A renormalized lower bound for the spin-½ Heisenberg chain with a field along z

Each site n ∈ ℤ has a spin Sₙ of length ½ (ħ = 1), and

H = Σₙ [Sₙ·Sₙ₊₁ − 0.75 Sᶻₙ].

Bound the ground-state energy per site, e, by consistent marginals that a matrix-product tensor compresses.

Bounds are rounded outwards (lower ones down, upper ones up). Gaps come from the printed numbers.

Turning every second spin by π about z makes the summand −SˣₙSˣₙ₊₁ − SʸₙSʸₙ₊₁ + SᶻₙSᶻₙ₊₁ − 0.75 Sᶻₙ, and all below is in that frame. Take the matrix-product state with A(↑) = [[4, 2], [−2, 1]] and A(↓) = [[−3, 2], [−2, 1]]. On the entries 11, 12, 22 of a symmetric M, its transfer map M → ΣAMAᵀ is [[25, 4, 8], [−2, −7, 4], [8, −8, 2]], with leading eigenvalue 27.48. Contracting with the left and right fixed points [[0.757, 0.016], [0.016, 0.243]] and [[0.757, −0.016], [−0.016, 0.243]] (shown rounded) gives ⟨SˣₙSˣₙ₊₁⟩ = 0.16224, ⟨SʸₙSʸₙ₊₁⟩ = 0.12024, ⟨SᶻₙSᶻₙ₊₁⟩ = −0.10787 and ⟨Sᶻₙ⟩ = 0.09623, so e ≤ −0.4625. Bond dimension χ = 48 gives e ≤ −0.4769. The best product state found has −0.3203, which puts the correlation energy at about 0.1566. Gaps to −0.4769, in brackets below, are fractions of that.

Minimizing the energy over density matrices of a window whose left and right marginals agree gives e ≥ −0.75001 on 2 sites (174%), −0.545 on 3 (43%), −0.511 on 4 (22%), −0.508 on 5 (20%), −0.492 on 6 (9.6%), −0.492 on 7 (9.6%) and −0.4858 on 8 (5.7%), the last in 16 s.

Beyond six sites, keep only ω = (1⊗W⊗1)ρ(1⊗W⊗1)ᵀ, of side 4χ², where W sends the inner spins to the product of their matrices: ↑↑ → [[12, 10], [−10, −3]], ↑↓ → [[−16, 10], [4, −3]], ↓↑ → [[−16, −4], [−10, −3]], ↓↓ → [[5, −4], [4, −3]], and so on. If R and L multiply in one more spin's matrix on the right and on the left, the next length's ω′ ⪰ 0 has tr_right ω′ = (1⊗R)ω(1⊗R)ᵀ and tr_left ω′ = (L⊗1)ω(L⊗1)ᵀ. The state is also averaged over the rotation by π about z, which the six-site ρ must respect. The true state meets all these conditions whatever the tensor, so each entry below is a lower bound on e. A column ends when it stalls, closes the gap or reaches a preset length.

sites | side of ρ | the tensor above | a χ = 3 tensor with energy −0.4715 | a χ = 4 tensor with energy −0.4752
8 | 256 | −0.4867 (6.3%), 0.1 s | −0.4861 (5.9%), 0.5 s | −0.4859 (5.7%), 3 s
12 | 4096 | −0.4840 (4.5%), 0.3 s | −0.4821 (3.3%), 1 s | −0.4819 (3.2%), 17 s
16 | 65536 | −0.4838 (4.4%), 0.4 s | −0.4802 (2.1%), 2 s | −0.4796 (1.7%), 24 s
24 | 2²⁴ | −0.4838 (4.4%), 0.6 s | −0.4795 (1.7%), 4 s | −0.4785 (1.0%), 44 s
32 | 2³² | not run | −0.4794 (1.6%), 7 s | not run

Compression leaves a gap of 0.0016 at best in this table, 5.6 times smaller than the 0.0089 of eight full sites. A random χ = 2 tensor gives −0.4863 (6.0%) on 12 sites. Altogether −0.4785 ≤ e ≤ −0.4769. The lower bound comes from the table's entry for 24 sites and χ = 4, and the upper from the state with χ = 48, by separate certificates that are not printed.

uncertified mean, in the turned frame | optimum on 24 sites, χ = 4 | a trial state of large χ
SˣₙSˣₙ₊₁ | 0.1455 | 0.1448
SʸₙSʸₙ₊₁ | 0.1453 | 0.1447
SᶻₙSᶻₙ₊₁ | −0.1178 | −0.1169
Sᶻₙ | 0.0931 | 0.0940